11 to 27 fermions held together by a linear potential in one dimension

N identical fermions move in the one-dimensional continuum at zero total momentum, with H = Σpᵢ²/2m + Σv(rᵢⱼ) over all pairs and v(r) = r. Units are ħ = m = 1. They have four spin states. Bound the bottom E of the spectrum when these hold 3 + 3 + 3 + 2, 4 + 4 + 4 + 3 or 7 + 7 + 7 + 6 particles.

Bounds are rounded outwards (lower ones down, upper ones up), with each boson energy in the summary rounded up. Gaps come from the printed numbers.

Pairs. At zero total momentum H is the sum over pairs of ap² + v with a = 2/N (Hall–Post), so an even pair is above that operator's lowest even level, and an odd pair above its lowest odd one. Even pairs outnumber odd ones by at most Σ(column − row) over the Young diagram whose columns are the spin populations.
Stars. H is also half the sum, over each choice of a central particle, of the others moving independently around it in ap² + v with a = 1/(N − 1) (Lévy-Leblond). They must fill its levels by Pauli's rule. Let Fₙ be the sum of the lowest n, and F′ₙ the same for particles that must vanish at the centre, which see each odd level twice. A spin state with n particles then contributes [(N − n)Fₙ + nF′ₙ₋₁]/2.
Upper bounds come from determinants of oscillator orbitals, the lowest being exp(−r²/2s). With Q quanta, their internal kinetic energy is (Q + (1/2)(N − 1))/2s, and their potential energy is a sum of Talmi integrals Iₖ, the means of v in the densities r²ᵏ exp(−r²/2s). As v is concave in r², any tangent α + λr² lies above it, and that solvable problem bounds E from the same side (envelope theory).

N = 3 + 3 + 3 + 2. At a = 2/11 the even and odd levels are at least 0.577 and 1.324. The diagram gives 5, so at least 25 of the 55 pairs are odd, and E ≥ 30 × 0.577 + 25 × 1.324 ≥ 50.41. At a = 1/10 the lowest states are at or above 0.472, 1.085, 1.507 and 1.897, so E ≥ 12 F₃ + 4.5 F′₂ + 4.5 F₂ + F′₁ = 12 × 3.064 + 4.5 × 2.170 + 4.5 × 1.557 + 1 × 1.085 ≥ 54.62. The determinant has Q = 10 and ⟨H⟩ = 7.5/s + (1647/64)I₀ + 19I₁ − (9/32)I₂ + (45/8)I₃ + (315/64)I₄. At s = 0.33, I₀, I₁, … ≈ 0.4583, 0.9167, 1.222, 1.467, 1.676, so ⟨H⟩ ≈ 22.73 + 45.37 and E ≤ 68.10. The tangent at r = 0.935 has α ≈ 0.4675 and λ ≈ 0.5348, so E ≤ 55α + 15√(22λ) ≤ 77.17.

N = 4 + 4 + 4 + 3. At a = 2/15 the even and odd levels are at least 0.520 and 1.194. The diagram gives 0, so on average at least 52.5 of the 105 pairs are odd, and E ≥ 52.5 × 0.520 + 52.5 × 1.194 ≥ 89.9. At a = 1/14 the lowest states are at or above 0.422, 0.970, 1.347, 1.696 and 1.999, so E ≥ 16.5 F₄ + 6 F′₃ + 6 F₃ + 1.5 F′₂ = 16.5 × 4.435 + 6 × 3.636 + 6 × 2.739 + 1.5 × 1.940 ≥ 114.3. The determinant has Q = 21 and ⟨H⟩ ≈ 14/s + 173.96 √s. At s = 0.296, ⟨H⟩ ≈ 47.30 + 94.64 and E ≤ 142.0. The tangent at r = 1.02 has α ≈ 0.5100 and λ ≈ 0.4902, so E ≤ 105α + 28√(30λ) ≤ 161.0.

N = 7 + 7 + 7 + 6. At a = 2/27 the even and odd levels are at least 0.4278 and 0.9819. The diagram gives −39, so at least 195 of the 351 pairs are odd, and E ≥ 156 × 0.4278 + 195 × 0.9819 ≥ 258.2. At a = 1/26 the lowest states are at or above 0.3438, 0.7892, 1.0964, 1.3799, 1.6270, 1.8634, 2.0804 and 2.2908, so E ≥ 30 F₇ + 10.5 F′₆ + 10.5 F₆ + 3 F′₅ = 30 × 9.1801 + 10.5 × 8.0650 + 10.5 × 7.0997 + 3 × 6.2016 ≥ 453.2. The determinant has Q = 78 and ⟨H⟩ ≈ 45.5/s + 766.2 √s. At s = 0.242, ⟨H⟩ ≈ 188.02 + 376.92 and E ≤ 565.0. The tangent at r = 1.22 has α ≈ 0.61000 and λ ≈ 0.40984, so E ≤ 351α + 91√(54λ) ≤ 642.3.

Summary. The first bound puts every pair in the even level. The gap is between the best lower bound and the upper one, relative to the trial state's kinetic energy.
N | no Pauli rule | parity | stars | upper bound | gap
3 + 3 + 3 + 2 | 31.73 | 50.41 | 54.62 | 68.10 | 59% (stars)
4 + 4 + 4 + 3 | 54.6 | 89.9 | 114.3 | 142.0 | 59% (stars)
7 + 7 + 7 + 6 | 150.1 | 258.2 | 453.2 | 565.0 | 59% (stars)
Subtracting the energy of a Gaussian state of as many bosons proves that antisymmetry costs at least 54.62 − 31.92 = 22.70 for N = 11, 114.3 − 55.0 = 59.3 for N = 15 and 453.2 − 151.0 = 302.2 for N = 27.